The anatomy of a DQG certificate for the H₁₀²⁺ prism at 1.00 Å, (8e, 10o)

The 10 protons form a pentagonal prism, whose edges all have the length 1.00 Å. H is the Coulomb Hamiltonian of 8 electrons in the 10 natural orbitals of a ¹A₁ CASSCF/cc-pVDZ solution. This finite model is defined by its integrals in double precision, and its lower bounds say nothing about the continuum.

Orbitals (C2v labels; main atomic weights):
1 (a₁): σ
2 (a₁): σ; H1/H2/H6/H7 1s 51%, H4/H9 1s 39%
3 (b₂): σ; H3/H5/H8/H10 1s 70%, H1/H2/H6/H7 1s 27%
4 (b₁): σ
5 (a₂): mixed; H3/H5/H8/H10 1s 70%, H1/H2/H6/H7 1s 27%
6 (b₁): mixed; H1/H2/H6/H7 1s 51%, H4/H9 1s 39%
7 (a₁): σ*; H3/H5/H8/H10 1s 49%, H4/H9 1s 38%
8 (b₂): σ*; H1/H2/H6/H7 1s 68%, H3/H5/H8/H10 1s 26%
9 (a₂): σ*; H1/H2/H6/H7 1s 70%, H3/H5/H8/H10 1s 27%
10 (b₁): σ*; H3/H5/H8/H10 1s 51%, H4/H9 1s 39%

The determinant Φ with occupations |2222000000⟩ lies at −4.2587 hartree. E is H's lowest singlet eigenvalue, in millihartree (mEh) from there, and −E will be called the correlation energy. Which spin and symmetry blocks of the D, Q and G conditions carry the lower bound, and which squares hold its slack?

Energy bounds are rounded outwards (lower ones down, upper ones up). The gaps and percentages that follow come from the printed numbers, except the channels' shares in Φ and Ψ, which are rounded to add up to 100%.

⟨H⟩ is linear in the one- and two-electron density matrices (the moments), so its minimum under conditions that every state obeys is a lower bound, here certified in interval arithmetic. The minimizing moments are called the optimum. With annihilators a, occupations n = a†a and their total N, ⟨B†B⟩ ≥ 0 for any linear combination B of monomials aa (D), a†a† (Q) or a†a (G). For aaa (T1) or a†aa (T2), the three-electron terms cancel in ⟨B†B + BB†⟩ ≥ 0. T2′ is ⟨B†B + CC†⟩ ≥ 0, where C is of type a†aa and B adds single annihilators to it. The moments are spin-invariant, and obey the sum rules ⟨X(N − 8)⟩ = ⟨XS_z⟩ = 0 for X = 1 or a†a. So the 8 electrons form 10 singlet and 18 triplet pairs, and the 12 holes 21 and 45. The singlet operators are P(p,q) = (a_p↑a_q↓ + a_q↑a_p↓)/√2, P(p,p) = a_p↑a_p↓ and C(p,q) = (a†_p↑a_q↑ + a†_p↓a_q↓)/√2, and the triplets are represented by R(p,q) = a_p↑a_q↑ and M(p,q) = a†_p↑a_q↓. Each condition thus splits into a singlet and a triplet channel, which are matrices with a row for each operator.

Full CI (3,540 ¹A₁ functions) gives a state Ψ with the leading weights |2222000000⟩ 0.910, |2211101000⟩ 0.0078, |2121011000⟩ 0.0078, |2121100100⟩ 0.0078, |2211010100⟩ 0.0078, |2112110000⟩ 0.0063 and occupations 1.987, 1.946, 1.946, 1.934, 0.050, 0.050, 0.037, 0.037, 0.007, 0.007. Ψ proves E ≤ −139.488 and is numerically exact, so a lower bound's gap to that is its own slack. DQG gives E ≥ −191.4 in 0.4 s, a gap of 51.912 mEh, or 37% of the correlation energy.

The multipliers found write H − L = Σ w B†B, with L the bound and w ≥ 0 in mEh, up to the sum rules and the spin average. So in Φ the squares add up to −L = 191.4 mEh. These are the largest, with the leading terms of each normalized B (all such details are uncertified).
block | terms of B that annihilate Φ | its other terms | w | ⟨B†B⟩ in Φ | product
G singlet A₁ | 0.45 C(4,6) − 0.43 C(2,7) − 0.43 C(3,8) + … | 0.13 C(6,4) − 0.10 C(7,2) − 0.10 C(8,3) | 1101 | 0.035 | 38.5
G singlet B₂ | 0.45 C(4,5) + 0.43 C(2,8) − 0.43 C(3,7) + … | 0.13 C(5,4) − 0.10 C(7,3) + 0.10 C(8,2) | 1101 | 0.035 | 38.5
G singlet B₁ | 0.54 C(2,6) − 0.54 C(3,5) − 0.40 C(1,4) + … | −0.11 C(5,3) + 0.11 C(6,2) | 861 | 0.025 | 21.5
Q singlet A₁ | 0.68 P†(1,1) + 0.49 P†(2,2) + 0.49 P†(3,3) + … | 0.09 P†(7,7) + 0.09 P†(8,8) + 0.09 P†(5,5) + 0.09 P†(6,6) + 0.03 P†(9,9) + … | 306 | 0.036 | 11.0
That is 57% of the sum.

In Ψ they add up to the gap, and the bound would be exact if every B annihilated Ψ. These are the largest there.
block | terms of B that annihilate Φ | its other terms | w | ⟨B†B⟩ in Ψ | product
G singlet B₁ | 0.54 C(2,6) − 0.54 C(3,5) − 0.40 C(1,4) + … | −0.11 C(5,3) + 0.11 C(6,2) | 861 | 0.0030 | 2.58
G singlet A₁ | 0.45 C(4,6) − 0.43 C(2,7) − 0.43 C(3,8) + … | 0.13 C(6,4) − 0.10 C(7,2) − 0.10 C(8,3) | 1101 | 0.0022 | 2.42
G singlet B₂ | 0.45 C(4,5) + 0.43 C(2,8) − 0.43 C(3,7) + … | 0.13 C(5,4) − 0.10 C(7,3) + 0.10 C(8,2) | 1101 | 0.0022 | 2.42
D triplet A₁ | 0.95 R(4,6) − 0.22 R(2,7) − 0.22 R(3,8) + … | none above 0.01 | 211 | 0.0096 | 2.03
That is 18% of the sum.

Each channel's share of those two sums, over all its squares before rounding, and the bound without it:
channel | rows | in Φ | in Ψ | E ≥ without it | factor on the gap
D singlet | 55 | 14% | 12% | −210.8 | ×1.37
D triplet | 45 | < 1% | 19% | −199.4 | ×1.15
Q singlet | 55 | 9% | 6% | −196.2 | ×1.09
Q triplet | 45 | < 1% | < 1% | −191.4 | ×1.00
G singlet | 100 | 62% | 45% | −603 | ×8.93
G triplet | 100 | 15% | 18% | −203.4 | ×1.23

Without the G singlet, the optimum violates G, for example on orbitals 2, 3, 4 [σ], 6 [mixed] and 7, 8 [σ*]. Take B₁ = a†₇↑a₂↑, B₂ = a†₄↑a₆↑ and B₃ = a†₃↑a₈↑.
rounded mean of | Ψ | optimum
B₁†B₁ = n₂↑(1−n₇↑) = n₂↑ − n₂↑n₇↑ | 0.963 | 0.828
B₂†B₂ = (1−n₄↑)n₆↑ = n₆↑ − n₄↑n₆↑ | 0.014 | 0.116
B₃†B₃ = (1−n₃↑)n₈↑ = n₈↑ − n₃↑n₈↑ | 0.009 | 0.101
B₁†B₂ = a†₂↑a₇↑a†₄↑a₆↑ = −a†₂↑a†₄↑a₇↑a₆↑ | 0.028 | 0.214
B₁†B₃ = a†₂↑a₇↑a†₃↑a₈↑ = a†₂↑a†₃↑a₈↑a₇↑ | −0.039 | −0.304
B₂†B₃ = a†₆↑a₄↑a†₃↑a₈↑ = −a†₃↑a†₆↑a₈↑a₄↑ | −0.008 | 0.016
For B = B₁ − B₂ + 2B₃, the last column gives ⟨B†B⟩ = 0.828 + 0.116 + 4×0.101 − 2×0.214 − 4×0.304 − 4×0.016 = −0.360, against 0.833 in Ψ.

Without the D singlet, the optimum violates D, for example on orbitals 2 [σ], 6 [mixed] and 7 [σ*]. Take B₁ = a₂↓a₂↑, B₂ = a₆↓a₆↑ and B₃ = a₇↓a₇↑.
rounded mean of | Ψ | optimum
B₁†B₁ = n₂↑n₂↓ | 0.957 | 0.954
B₂†B₂ = n₆↑n₆↓ | 0.012 | 0.025
B₃†B₃ = n₇↑n₇↓ | 0.006 | 0.016
B₁†B₂ = a†₂↑a†₂↓a₆↓a₆↑ | −0.071 | −0.121
B₁†B₃ = a†₂↑a†₂↓a₇↓a₇↑ | −0.047 | −0.090
B₂†B₃ = a†₆↑a†₆↓a₇↓a₇↑ | 0.006 | −0.009
For B = B₁ + 4B₂ + 4B₃, the last column gives ⟨B†B⟩ = 0.954 + 16×0.025 + 16×0.016 − 8×0.121 − 8×0.090 − 32×0.009 = −0.366, against 0.493 in Ψ.

Without the G triplet, the optimum violates G, for example on orbitals 1, 2 [σ]. For B = a†₁↑a₂↓, B†B = (1−n₁↑)n₂↓ = n₂↓ − n₁↑n₂↓ has the mean 0.005 in Ψ, but −0.004 in that optimum.

Without the D triplet, the optimum violates D, for example on orbitals 2, 3, 4 [σ], 5, 6 [mixed] and 8 [σ*]. Take B₁ = a₅↑a₂↑, B₂ = a₆↑a₃↑ and B₃ = a₈↑a₄↑.
rounded mean of | Ψ | optimum
B₁†B₁ = n₂↑n₅↑ | 0.0212 | 0.0223
B₂†B₂ = n₃↑n₆↑ | 0.0212 | 0.0223
B₃†B₃ = n₄↑n₈↑ | 0.0139 | 0.0172
B₁†B₂ = a†₂↑a†₅↑a₆↑a₃↑ | 0.0050 | 0.0099
B₁†B₃ = a†₂↑a†₅↑a₈↑a₄↑ | −0.0084 | −0.0126
B₂†B₃ = a†₃↑a†₆↑a₈↑a₄↑ | 0.0084 | 0.0126
For B = B₁ − B₂ + B₃, the last column gives ⟨B†B⟩ = 0.0223 + 0.0223 + 0.0172 − 2×0.0099 − 2×0.0126 − 2×0.0126 = −0.0084, against 0.0127 in Ψ.

Without the Q singlet, the optimum violates Q, for example on orbitals 1 [σ] and 7, 8 [σ*]. Take B₁ = a†₈↑a†₈↓, B₂ = a†₇↑a†₇↓ and B₃ = a†₁↑a†₁↓.
rounded mean of | Ψ | optimum
B₁†B₁ = (1−n₈↑)(1−n₈↓) = 1 − n₈↑ − n₈↓ + n₈↑n₈↓ | 0.9695 | 0.9674
B₂†B₂ = (1−n₇↑)(1−n₇↓) = 1 − n₇↑ − n₇↓ + n₇↑n₇↓ | 0.9695 | 0.9674
B₃†B₃ = (1−n₁↑)(1−n₁↓) = 1 − n₁↑ − n₁↓ + n₁↑n₁↓ | 0.0017 | 0.0045
B₁†B₂ = a₈↓a₈↑a†₇↑a†₇↓ = a†₇↑a†₇↓a₈↓a₈↑ | 0.0051 | 0.0184
B₁†B₃ = a₈↓a₈↑a†₁↑a†₁↓ = a†₁↑a†₁↓a₈↓a₈↑ | −0.0199 | −0.0614
B₂†B₃ = a₇↓a₇↑a†₁↑a†₁↓ = a†₁↑a†₁↓a₇↓a₇↑ | −0.0199 | −0.0614
For B = B₁ + B₂ + 12B₃, the last column gives ⟨B†B⟩ = 0.9674 + 0.9674 + 144×0.0045 + 2×0.0184 − 24×0.0614 − 24×0.0614 = −0.3276, against 1.2388 in Ψ.

Dropping a single symmetry block of G gives these lower bounds, and factors on the gap.
symmetry | rows | singlet | triplet
A₁ | 26 | −389 (×4.81) | −194.6 (×1.06)
A₂ | 24 | −204.6 (×1.25) | −194.1 (×1.05)
B₁ | 26 | −263.6 (×2.39) | −194.8 (×1.07)
B₂ | 24 | −389 (×4.81) | −194.2 (×1.05)

Adding three-index channels to DQG, one at a time:
added | rows | E ≥ | gap closed | seconds
T1 doublet | 330 | −163.2 | 54% | 1
T1 quartet | 120 | −184.2 | 14% | 0.5
T2′ doublet | 1010 | −141.172 | 97% | 6.4
T2′ quartet | 450 | −161.5 | 58% | 1.1
all four | 1910 | −141.172 | 97% | 8.2